Ground state of 12 particles with the inverse-cube repulsion 1/r³ in a 2D harmonic trap

12 identical classical particles move in 2 dimensions, each with the energy U = ρ²/2 at distance ρ from the centre. Each of the 66 pairs adds v = 1/r³, with r the straight-line distance. Enclose the lowest energy E₀ over all configurations.

Bounds are rounded outwards (lower ones down, upper ones up). Gaps come from the printed bounds, and shares of the gap are rounded so that they add up.

The tangent in r² at r = 2.05 gives v ≥ 0.29018 − 0.041431r² (rounded outwards). As Σ_pairs r² ≤ 12 Σρ², each particle is left with U − 0.497172ρ² ≥ 0, and E₀ ≥ 19.15. A regular 12-gon at ρ = 1.93 has the distances 0.999, 1.93, 2.729, 3.343, 3.728, 3.86. Unrounded, they give v = 1.003, 0.1391, 0.04918, 0.02677, 0.01929, 0.01739, with U = 1.86245, so E₀ ≤ 37.31.

The best of 600 numerical descents (3 mirror lines), with its particles grouped by ρ, and with distances and energies from the unrounded positions:
particles | ρ | azimuths φ (°) | nearest r | ΣU | Σv within
3 | 0.734 | 100 220 340 | 1.271 | 0.80734 | 1.46214
3 | 1.676 | 40 160 280 | 1.303 | 4.21520 | 0.12256
6 | 2.033 | 0 79 120 199 240 319 | 1.303 | 12.39487 | 1.42418
Pairs between rows add 2.16013 (1 with 2), 3.17775 (1 with 3), 3.26485 (2 with 3). The total, verified and rounded up, gives E₀ ≤ 29.030.

Let K(x, x′) = Σ_m K_m(ρ, ρ′) cos m(φ − φ′). If each K_m is a positive semidefinite form in a few functions of ρ, then Σ_ij K, with i = j included, is a sum of squares. Subtracting it and sharing the one-body terms among the pairs gives E₀ ≥ 66 min [v − 2K(x, x′) + W(x) + W(x′)] with W = [U − K(x, x)]/11. With functions adapted to the trial configuration above, a semidefinite program picks K at sampled positions, and the minimum is then bounded rigorously on small cells, and far out by the growth of U. Its dual, the relaxed optimum, is a pair distribution that no configuration need have. The table gives its (uncertified) particle count and mean ρ in zones cut midway between the rows above, omitting zones with under 0.01 and merging neighbours whose means nearly coincide. Gaps are relative to 12a|v′(a)| = 16.4, with a = 1.30 the median nearest distance.
functions for m = 0, 1, … | relaxed optimum | lower bound | gap | seconds
3 1 1 1 | 9.21 at 1.07, 0.48 at 1.48, 2.31 at 2.31 | 21.74 | 44% | 6.7
4 2 2 1 1 | 4.07 at 0.82, 5.26 at 1.68, 2.67 at 2.12 | 26.42 | 16% | 6.5
5 3 3 2 2 1 1 1 | 3.62 at 0.81, 3.19 at 1.66, 5.19 at 2.07 | 28.494 | 3.3% | 7.9
6 5 4 4 3 3 2 2 2 1 1 1 | 3.56 at 0.8, 8.44 at 1.95 | 28.931 | 0.60% | 9.8
8 7 6 6 5 5 4 4 3 3 3 2 2 2 1 1 | 3.44 at 0.79, 2.46 at 1.76, 6.1 at 2.02 | 28.978 | 0.32% | 17

A harmonic costs nothing on a thin ring where its own sum vanishes. On the trial's largest row, the unrounded angles give Σ_ij cos m(φ − φ′) = 0, 0, 8.51, 0, 0, 10.01, 0, 0, 35.92, 0, 0, 7.09, 0, 0 for m = 1 to 14. Of the best kernel's gap of 0.052 (with shares from unrounded values), 38% is the trial's Σ_ij K, led by m = 0 (24%) and m = 3 (10%). Passing from sampled positions to whole cells loses 22%, and the rest is pairs above the minimum.

The number n of particles with ρ < 1.1875 is 3 in the trial and 3.44 in the best kernel's relaxed optimum. Once n is fixed, pairs with two, one or no particles there can have separate minima. For n = 3 a new kernel gives 3 × 0.42613 + 27 × 0.434904 + 36 × 0.443813 ≥ 28.998. One more kernel is made for n = 0 to 2 together and one for n = 4 to 12 together (43 s in all), and each n takes the best bound from any kernel, the earlier ones included:
n | E, at least
0 | 29.492
1 | 29.361
2 | 29.176
3 | 28.998
4 | 29.026
5 | 29.227
6 to 12 | 29.432
Bounds above 29.030 rule out all but n = 3 and 4 for a ground state. In all, 28.998 ≤ E₀ ≤ 29.030, a gap of 0.20% against the tangent's 60%.